Ground state of 15 particles with the Coulomb repulsion 1/r on a prolate spheroid

15 identical classical particles lie on the spheroid ρ² + (z/3)² = 1 (ρ is the distance from the z axis). Each of the 105 pairs adds v = 1/r, with r the straight-line distance. Enclose the lowest energy E₀ over all configurations.

Bounds are rounded outwards (lower ones down, upper ones up). Gaps come from the printed bounds.

The tangent in r² at r = 4.39 gives v ≥ 0.34168 − 0.0059099r² (rounded outwards). All points lie in a ball of squared radius 9, so Σ_pairs r² ≤ 2025, and E₀ ≥ 23.9. A regular 15-gon at ρ = 1 has the distances 0.416, 0.813, 1.176, 1.486, 1.732, 1.902, 1.989. Unrounded, they give v = 2.405, 1.229, 0.8507, 0.6728, 0.5774, 0.5257, 0.5028, so E₀ ≤ 101.5.

The best of 600 numerical descents (point group C2), with its particles grouped by place on the meridian, and with distances and energies from the unrounded positions:
particles | ρ | z | azimuths φ (°) | nearest r | Σv within
1 | 0.058 | 2.995 | 201 | 0.931 | 0
3 | 0.62 to 0.75 | 1.99 to 2.35 | 0 120 235 | 0.93 to 1.22 | 2.46139
3 | 0.94 to 0.97 | 0.71 to 1.04 | 59 163 321 | 1.44 to 1.53 | 1.86738
1 | 1 | 0 | 254 | 1.496 | 0
3 | 0.94 to 0.97 | −1.04 to −0.71 | 89 186 345 | 1.44 to 1.53 | 1.86738
3 | 0.62 to 0.75 | −2.35 to −1.99 | 28 147 272 | 0.93 to 1.22 | 2.46139
1 | 0.058 | −2.995 | 306 | 0.931 | 0
Pairs between rows add 40.07836. The total, verified and rounded up, gives E₀ ≤ 48.7359.

Let K(x, x′) = Σ_m K_m(s, s′) cos m(φ − φ′), s being the place on the meridian. If each K_m is a positive semidefinite form in a few functions of s, then Σ_ij K, with i = j included, is a sum of squares. Subtracting it and sharing the one-body terms among the pairs gives E₀ ≥ 105 min [v − 2K(x, x′) + W(x) + W(x′)] with W = −K(x, x)/14. With functions adapted to the trial configuration above, a semidefinite program picks K at sampled positions, and the minimum is then bounded rigorously on small cells that cover all positions. Its dual, the relaxed optimum, is a pair distribution that no configuration need have. The table gives its (uncertified) particle count and mean z in zones cut midway between the rows above. Gaps are relative to 15a|v′(a)| = 12.3, with a = 1.22 the median nearest distance.
functions for m = 0, 1, … | relaxed optimum | lower bound | gap | seconds
5 2 | 2.56 at 2.94, 1.98 at 1.95, 1.65 at 0.98, 2.66 at −0.01, 1.66 at −0.99, 2 at −1.99, 2.49 at −2.94 | 44.26 | 36% | 3.8
7 4 2 | 1.7 at 2.95, 2.16 at 2.04, 2.51 at 1.17, 2.27 at 0.01, 2.69 at −1.21, 1.9 at −2.06, 1.77 at −2.95 | 47.34 | 11% | 4.6
9 7 5 2 | 1.45 at 2.99, 3.13 at 1.95, 2.17 at 0.78, 1.5 at ≈0, 2.22 at −0.8, 3.09 at −1.95, 1.44 at −2.99 | 48.377 | 2.9% | 5.1
13 10 9 6 4 1 | 1.06 at 3, 3 at 2.13, 2.92 at 0.84, 1.08 at −0.01, 2.88 at −0.85, 3.01 at −2.13, 1.05 at −3 | 48.6403 | 0.78% | 7.9
13 12 12 12 10 8 5 3 | 1.04 at 3, 3 at 2.14, 3.08 at 0.82, 0.79 at −0.01, 3.06 at −0.82, 2.99 at −2.14, 1.04 at −3 | 48.6611 | 0.61% | 13

Of the best kernel's gap of 0.0748 (with shares from unrounded values), 32% is the trial's Σ_ij K, led by m = 1 (10%), m = 0 (9%) and m = 2 (8%). Passing from sampled positions to whole cells loses 27%, and the rest is pairs above the minimum.

The number n of particles with |z| < 3 cos(15π/32) ≈ 0.294 is 1 in the trial and 0.66 in the best kernel's relaxed optimum. Adding up the table's zones by their means would give 0.79, but the cut runs through a zone. Once n is fixed, pairs with two, one or no particles there can have separate minima. For n = 1 a new kernel gives 14 × 0.4635803 + 91 × 0.4634293 ≥ 48.6621. One more kernel is made for n = 0 and one for n = 2 to 15 together (45 s in all), and each n takes the best bound from any kernel, the earlier ones included:
n | E, at least
0 | 48.6618
1 | 48.6621
2 | 48.6674
3 | 48.6789
4 | 48.6898
5 | 48.7002
6 | 48.7102
7 | 48.7196
8 | 48.7285
9 to 15 | 48.7369
Bounds above 48.7359 rule out all but n = 0 to 8 for a ground state. In all, 48.6618 ≤ E₀ ≤ 48.7359, a gap of 0.60% against the tangent's 202%.